Is there a bond in the 12oπu state of He₂³⁺?

An electron in ℝ³ has H = −½Δ − 2/r_A − 2/r_B in atomic units, with A and B fixed R apart. In ξ = (r_A+r_B)/R and η = (r_B−r_A)/R, the level that becomes 12o in the united atom, 12oπu, has axial angular momentum m = 1, no node in ξ and 10 nodes in η. With its energy E(R), does W = E + 4/R have a well, or dip under its limit at infinite R?

Bounds are rounded outwards (lower ones down, upper ones up), with the well's depth rounded down and distances after "good to" up. The percentage comes from the printed numbers.

At large R, 12oπu becomes the symmetric pair of n = 7 parabolic states with n₁ = 0, n₂ = 5, at −2/49. There W ≈ −2/49 + 2/R − 105/(2R²) − 2499/(2R³) (uncertified), which repels at long range through the charges 2 and 1 of the fragments.

With E = −2p²/R², 2r_Ar_B(H−E) is the sum of X = −∂(ξ²−1)∂ + 1/(ξ²−1) + p²(ξ²−1) − 4Rξ on ξ > 1 and Y = −∂(1−η²)∂ + 1/(1−η²) + p²(1−η²) on |η| < 1. X's lowest eigenvalue α and Y's eleventh β grow with p and cancel at the level, so 12oπu lies above a trial energy exactly when α + β > 0 there. On Laguerre and Legendre series, X and Y are diagonal plus a sum of squares. Dropping the squares beyond a cut gives exact floors under α and β, and zeroing the coefficients beyond it gives ceilings.
An uncertified scan of the curve suggests three distances, and their energies the trial value W = −0.03, where p² = 2R + 0.015R²:
R = 80, p² ≈ 256.00: α ≥ −277 and β ≥ 278, so α + β ≥ 1.
R = 90, p² ≈ 301.50: α ≤ −312.1 and β ≤ 311.1, so α + β ≤ −1.
R = 100, p² ≈ 350.00: α ≥ −347.5 and β ≥ 348.0, so α + β ≥ 0.5.
So W is under −0.03 at 90 but above it at 80 and 100, and has a minimum between. Shorter cuts at N Laguerre and L Legendre terms of the right parity show how many that takes:
N | L | W(80) ≥ | W(90) ≤ | W(100) ≥ | well? | time
2 | 7 | −0.04191 | −0.02546 | −0.06026 | undecided | 4 ms
3 | 8 | −0.03243 | −0.02873 | −0.04203 | undecided | 5 ms
3 | 9 | −0.03067 | −0.02995 | −0.03155 | undecided | 5 ms
3 | 10 | −0.02956 | −0.03025 | −0.03055 | undecided | 5 ms
3 | 11 | −0.02948 | −0.03029 | −0.02995 | yes | 5 ms
4 | 12 | −0.02944 | −0.03029 | −0.02987 | yes | 5 ms

Closer triples narrow it. W(90) is at least 1.5×10⁻⁵ under W(88) and 3.3×10⁻⁵ under W(92). W(89.6) is at least 1.2×10⁻⁷ under W(89.4) and 3.9×10⁻⁷ under W(89.8). So a minimum lies within 0.2 of 89.6, where W ≤ −0.03029.

Here are more enclosures along 12oπu. The kinetic energy T, and W's slope, which the virial theorem gives as −(W+T)/R from unrounded values, are uncertified.
R | E | W + 2/49 | T | slope
54 | [−0.0815, −0.0814] | [0.0333, 0.0335] | 0.105 | −0.0018
72 | [−0.0822, −0.0821] | [0.0141, 0.0143] | 0.0636 | −0.00051
90 | [−0.0748, −0.0747] | [0.0104, 0.0106] | 0.0298 | 5.7×10⁻⁶
117 | [−0.0635, −0.0634] | [0.0115, 0.0117] | 0.0293 | −4×10⁻⁷
140 | [−0.0586, −0.0585] | [0.0107, 0.0109] | 0.0360 | −4.3×10⁻⁵
220 | [−0.0512, −0.0511] | [0.0077, 0.0079] | 0.0394 | −2.9×10⁻⁵

To cover the gaps between these points, note that the product RE falls as R grows, with slope −T. So a floor under E at R keeps W ≥ −0.0312 inwards as far as (RE + 4)/(−0.0312):
E(117) ≥ −0.0635 gives RW ≥ −3.4295, good to 110.
E(110) ≥ −0.0658 gives RW ≥ −3.238, good to 103.8.
E(103.8) ≥ −0.0682 gives RW ≥ −3.07916, good to 98.7.
E(98.7) ≥ −0.0705 gives RW ≥ −2.95835, good to 94.9.
E(94.9) ≥ −0.0724 gives RW ≥ −2.87076, good to 92.1.
E(92.1) ≥ −0.0737 gives RW ≥ −2.78777, good to 89.4.
E(89.4) ≥ −0.07505 gives RW ≥ −2.70947, good to 86.9.
E(86.9) ≥ −0.07628 gives RW ≥ −2.628732, good to 84.3.
E(84.3) ≥ −0.0776 gives RW ≥ −2.54168, good to 81.5.
E(81.5) ≥ −0.0788 gives RW ≥ −2.4222, good to 77.7.
E(77.7) ≥ −0.0804 gives RW ≥ −2.24708, good to 72.1.
E(72.1) ≥ −0.0822 gives RW ≥ −1.92662, good to 62.
E(62) ≥ −0.0834 gives RW ≥ −1.1708, good to 38.
E(38) ≥ −0.0683 gives RW ≥ 1.4046, good to 0.
That is 14 steps. W ≥ −0.0305 takes 31 steps (0.1 s). W ≥ −0.03033 takes 79 steps (0.3 s).

So the least W for R ≤ 117 is in [−0.03033, −0.03029], a gap of 3.8% of the depth 0.00104 that comes next. Leaving the well outwards costs at least 0.00104 hartree, as W(117) ≥ −0.02925. Its bottom is at least 0.010 above −2/49, so this well is only metastable.